How small can Xe²¹⁺ be?

Xe²¹⁺ (arsenic-like xenon) has 33 electrons and a fixed nucleus, with H = Σᵢ(−½∇ᵢ² − 54/rᵢ) + W (continuum, nonrelativistic, atomic units), where W sums 1/rᵢⱼ over 528 pairs. What do bounds on energies prove about ⟨Σrᵢ⟩, ⟨Σrᵢ²⟩ and ⟨Σ1/rᵢ²⟩ in an exact ground state, of energy E?

Bounds are rounded outwards (lower ones down, upper ones up), as are the two percentages that pin ⟨Σ1/rᵢ²⟩. The gap and percentages come from the printed numbers.

The Hartree–Fock determinant [Ar] 3d¹⁰ 4s² 4p³ ⁴S° gives E ≤ −7041. So for an observable A and any number t, a lower bound L on H + tA gives, in the ground state, t⟨A⟩ ≥ L − E ≥ L + 7041. Smearing the 33 electrons to Gaussians of width s lowers their repulsion, and their difference from a screening charge (charges q shaped like exp(−r²/a²)) has a positive Coulomb energy. Dropping that square gives Onsager's inequality W ≥ Σᵢu(rᵢ) − D, with u(r) = maxₛ[Σq erf(r/√(a² + s²))/r − 1/(√(2π)s)] and D = ΣΣqq′/√(π(a² + a′²)). That leaves independent electrons, whose lowest levels we add up. At t = 0, (q, a) = (1.7, 0.027), (5.9, 0.079), (16.7, 0.22), (8.6, 0.52) gives D ≤ 1964.24 (the unrounded sum of self-energies near 42.7, 176, 506, 56.7 and cross terms near 136, 145, 31.7, 476, 109, 287). At a few radii, with one term for each Gaussian and the smeared electron's self-energy last, adding the terms as rounded:

r | best s | u(r) | screened charge 54 − ru
0.02 | 0.020 | 51 + 80 + 85 + 19 − 20 = 215 | 49.7
0.05 | 0.029 | 31.5 + 70.7 + 83.5 + 18.6 − 13.8 = 190.5 | 44.5
0.1 | 0.045 | 16.9 + 51.9 + 78.7 + 18.4 − 8.9 = 157.0 | 38.3
0.2 | 0.075 | 8.5 + 29.2 + 64.8 + 17.6 − 5.3 = 114.8 | 31.0
0.5 | 0.18 | 3.40 + 11.80 + 32.97 + 13.78 − 2.22 = 59.73 | 24.1
1 | 0.41 | 1.70 + 5.90 + 16.66 + 8.32 − 0.97 = 31.61 | 22.4
2 | 0.90 | 0.85 + 2.94 + 8.33 + 4.27 − 0.44 = 15.95 | 22.1

Lower bounds on the filled levels of −½∇² − 54/r + u are 1s² −1249.95, 2s² −212.28, 2p⁶ −202.34, 3s² −61.75, 3p⁶ −57.40, 3d¹⁰ −49.15, 4s² −26.52, 4p³ −24.78, so E ≥ −5225.28 − 1964.24 ≥ −7190. That gap, 149 or 2.1% of the upper bound's size, gets divided by t, so t can't be small, while a large t distorts the atom.

The virial theorem puts the kinetic energy at T ≤ 7190. Hardy's inequality gives ⟨Σ1/rᵢ²⟩ ≤ 8T ≤ 57520. Filling oscillator shells, 2 × 1.5 + 6 × 2.5 + 12 × 3.5 + 13 × 4.5 = 118.5, gives ⟨Σrᵢ²⟩ ≥ 118.5²/2T ≥ 0.97. Filling hydrogenic ones gives ⟨Σ1/rᵢ⟩ ≤ 2√((2/2 + 8/8 + 18/18 + 5/32)T) ≤ 302, so ⟨Σrᵢ⟩ ≥ 33²/302 ≥ 3.60. Adding tA to the one-electron potential, and refitting the screening, gives, around the best t:

A | t | L | ⟨A⟩
Σ1/rᵢ² | −0.015 | −7430 | ≤ 25934
Σ1/rᵢ² | −0.03 | −7707 | ≤ 22200
Σ1/rᵢ² | −0.07 | −8762 | ≤ 24586
Σ1/rᵢ² | 0.03 | −6792 | ≥ 8300
Σ1/rᵢ² | 0.07 | −6377 | ≥ 9485
Σ1/rᵢ² | 0.15 | −5772 | ≥ 8460
Σrᵢ | 70 | −6593 | ≥ 6.40
Σrᵢ | 150 | −5991 | ≥ 7.00
Σrᵢ | 300 | −4993 | ≥ 6.82
Σrᵢ² | 100 | −6871 | ≥ 1.70
Σrᵢ² | 200 | −6646 | ≥ 1.97
Σrᵢ² | 500 | −6104 | ≥ 1.87

With the term 200r², (q, a) = (1.6, 0.027), (5.5, 0.076), (18.1, 0.21), (7.8, 0.32) gives D ≤ 2282.51 and, per electron, the lower bounds 1s² −1235.20, 2s² −195.61, 2p⁶ −186.06, 3s² −34.58, 3p⁶ −31.25, 3d¹⁰ −25.72, 4f⁵ 25.82, so H + tA ≥ −4362.74 − 2282.51 ≥ −6646. Hence ⟨Σrᵢ²⟩ ≥ (−6646 + 7041)/200 ≥ 1.97. Compared with t = 0, this filling has 5 more in 4f, with 2 fewer in 4s and 3 fewer in 4p.

With the term 150r, (q, a) = (1.6, 0.027), (5, 0.073), (15.9, 0.19), (10.5, 0.31) gives D ≤ 2318.49 and, per electron, the lower bounds 1s² −1228.10, 2s² −179.28, 2p⁶ −171.38, 3s² −9.90, 3p⁶ −7.10, 3d¹⁰ −2.57, 4f⁵ 51.81, so H + tA ≥ −3672.09 − 2318.49 ≥ −5991. Hence ⟨Σrᵢ⟩ ≥ (−5991 + 7041)/150 ≥ 7.00.

The term −0.03/r² lowers the effective l of s states to √(¼ − 0.06) − ½ = −0.064. Then (q, a) = (1.7, 0.025), (6, 0.077), (16.9, 0.22), (8.4, 0.52) gives D ≤ 2007.00 and, per electron, the lower bounds 1s² −1448.95, 2s² −231.42, 2p⁶ −206.59, 3s² −65.40, 3p⁶ −57.97, 3d¹⁰ −49.12, 4s² −27.49, 4p³ −24.87, so H + tA ≥ −5699.69 − 2007.00 ≥ −7707. Hence ⟨Σ1/rᵢ²⟩ ≤ (−7707 + 7041)/(−0.03) ≤ 22200.

For comparison, per electron in the determinant's (not canonical) orbitals:

subshell | ⟨1/r²⟩ | ⟨r⟩ | ⟨r²⟩
1s | 5737 | 0.0281 | 0.00106
2s | 616 | 0.121 | 0.0171
2p | 205 | 0.103 | 0.0128
3s | 128 | 0.316 | 0.114
3p | 42.2 | 0.306 | 0.108
3d | 23.6 | 0.276 | 0.0892
4s | 35.4 | 0.669 | 0.502
4p | 11.6 | 0.678 | 0.517
sum over all 33 | 14787 | 9.52 | 4.44

So ⟨Σ1/rᵢ²⟩, of which 1s supplies 78%, is pinned between 64% and 151% of the determinant's value. The bound on ⟨Σrᵢ⟩ reaches 74% (from T alone, 38%), and that on ⟨Σrᵢ²⟩, of which 4p supplies 35%, reaches 44% (from T alone, 22%). Neither gets an upper bound, since for t < 0 the energy is unbounded below.